Building the Kantorovich potential of three electrons on 7 sites of a honeycomb lattice

A finite lattice model has three electrons, at most one per site. Along two unit vectors at 60°, the sites are A (2,0), B (2,1), C (3,1), D (0,2), E (1,2), F (1,3), G (2,3):

    A
     B C
  D E
     F G

The Coulomb pair energy 120/r is rounded to w = 120, 69, 60, 45, 40 at squared distances r² = 1, 3, 4, 7, 9. The mean occupations are ρ = A 0.5, B 0.9, C 0.4, D 0.3, E 0.4, F 0.3, G 0.2. A plan is a mixture of configurations (lists of occupied sites) with these means, and V is the least mean repulsion of any plan. No quantum state with these occupations has less.

The pair energies are
    B   C  D   E   F   G
A 120  69 60  69  45  40
B     120 69 120  69  60
C         45  69  60  69
D            120  69  45
E                120  69
F                    120

Given any potential u on the sites, call a configuration's repulsion minus its sum of u its net energy. If c is the lowest of the 35 net energies, averaging gives V ≥ c + Σ u_i ρ_i. Start from u = 0. The lowest configuration is ADG, so V ≥ c = 60 + 40 + 45 = 145.

If every lowest configuration has at most k electrons in a set S, but ρ(S) > k, raising u on S by δ gains δ(ρ(S) − k), until a fuller configuration ties. Each step scans many sets for an S with a large gain. It lists the configurations that are lowest, then one that ties with them soonest and its present net energy.
1. S = BEF has ρ = 1.6 but gets none from ADG. ACF has 1 there, at 174, so δ = 29. Now u = (0, 29, 0, 0, 29, 29, 0), c = 145, V ≥ 191.4.
2. S = BCE has ρ = 1.7 but gets at most 1 from ACF, ADF, ADG, BDG, CDF. ACE has 2 there, at 207 − 29 = 178, so δ = 33. Now u = (0, 62, 33, 0, 62, 29, 0), c = 112, V ≥ 214.5.
3. S = AB has ρ = 1.4 but gets at most 1 from ACE, ACF, BDG, CDF, CEG. ABF has 2 there, at 234 − 62 − 29 = 143, so δ = 31. Now u = (31, 93, 33, 0, 62, 29, 0), c = 81, V ≥ 226.9.
4. S = ABDE has ρ = 2.1 but gets at most 2 from ABF, ACE, ACF, BDG. ABE has 3 there, at 309 − 31 − 93 − 62 = 123, so δ = 42. Now u = (73, 135, 33, 42, 104, 29, 0), c = −3, V ≥ 231.1.
5. S = BC has ρ = 1.3 but gets 1 from ABE, ABF, ACE, BDG. BCD has 2 there, at 234 − 135 − 33 − 42 = 24, so δ = 27. Now u = (73, 162, 60, 42, 104, 29, 0), c = −30, V ≥ 239.2.
6. S = BCEFG has ρ = 2.2 but gets 2 from ABE, ABF, ACE, BCD, BDG. BCE has 3 there, at 309 − 162 − 60 − 104 = −17, so δ = 13. Now u = (73, 175, 73, 42, 117, 42, 13), c = −56, V ≥ 241.8.

The lowest configurations can now be mixed into ρ, and such a plan attains the bound:
probability | configuration | repulsion | sum of u
0.3 | ABF | 120 + 45 + 69 = 234 | 290
0.2 | BCE | 120 + 120 + 69 = 309 | 365
0.2 | BDG | 69 + 60 + 45 = 174 | 230
0.1 | ABE | 120 + 69 + 120 = 309 | 365
0.1 | ACE | 69 + 69 + 69 = 207 | 263
0.1 | BCD | 120 + 69 + 45 = 234 | 290
Hence V = 0.3·234 + 0.2·309 + 0.2·174 + 0.1·309 + 0.1·207 + 0.1·234 = 241.8, which is 73.6 below the mean field, Σ_{i<j} w_ij ρ_i ρ_j = 315.4. Relative to that 73.6, the gap was 132% initially, 68% after step 1, 20% after step 3 and 3.5% after step 5.

Other starting points would have given:
trial potential | u, rounded | lowest | V ≥ | gap
the Hartree potential Σ_{j≠i} w_ij ρ_j | 203, 209, 215, 188, 256, 201, 179 | ACE | 163.5 | 106%
the Fermi–Amaldi potential, 2/3 of Σ_{j≠i} w_ij ρ_j | 135, 140, 144, 125, 171, 134, 119 | AEG | 174 | 92%
the potential of ρ less the one unit of charge nearest the site (its own first) | 143, 197, 143, 119, 184, 122, 108 | ACE | 210.5 | 43%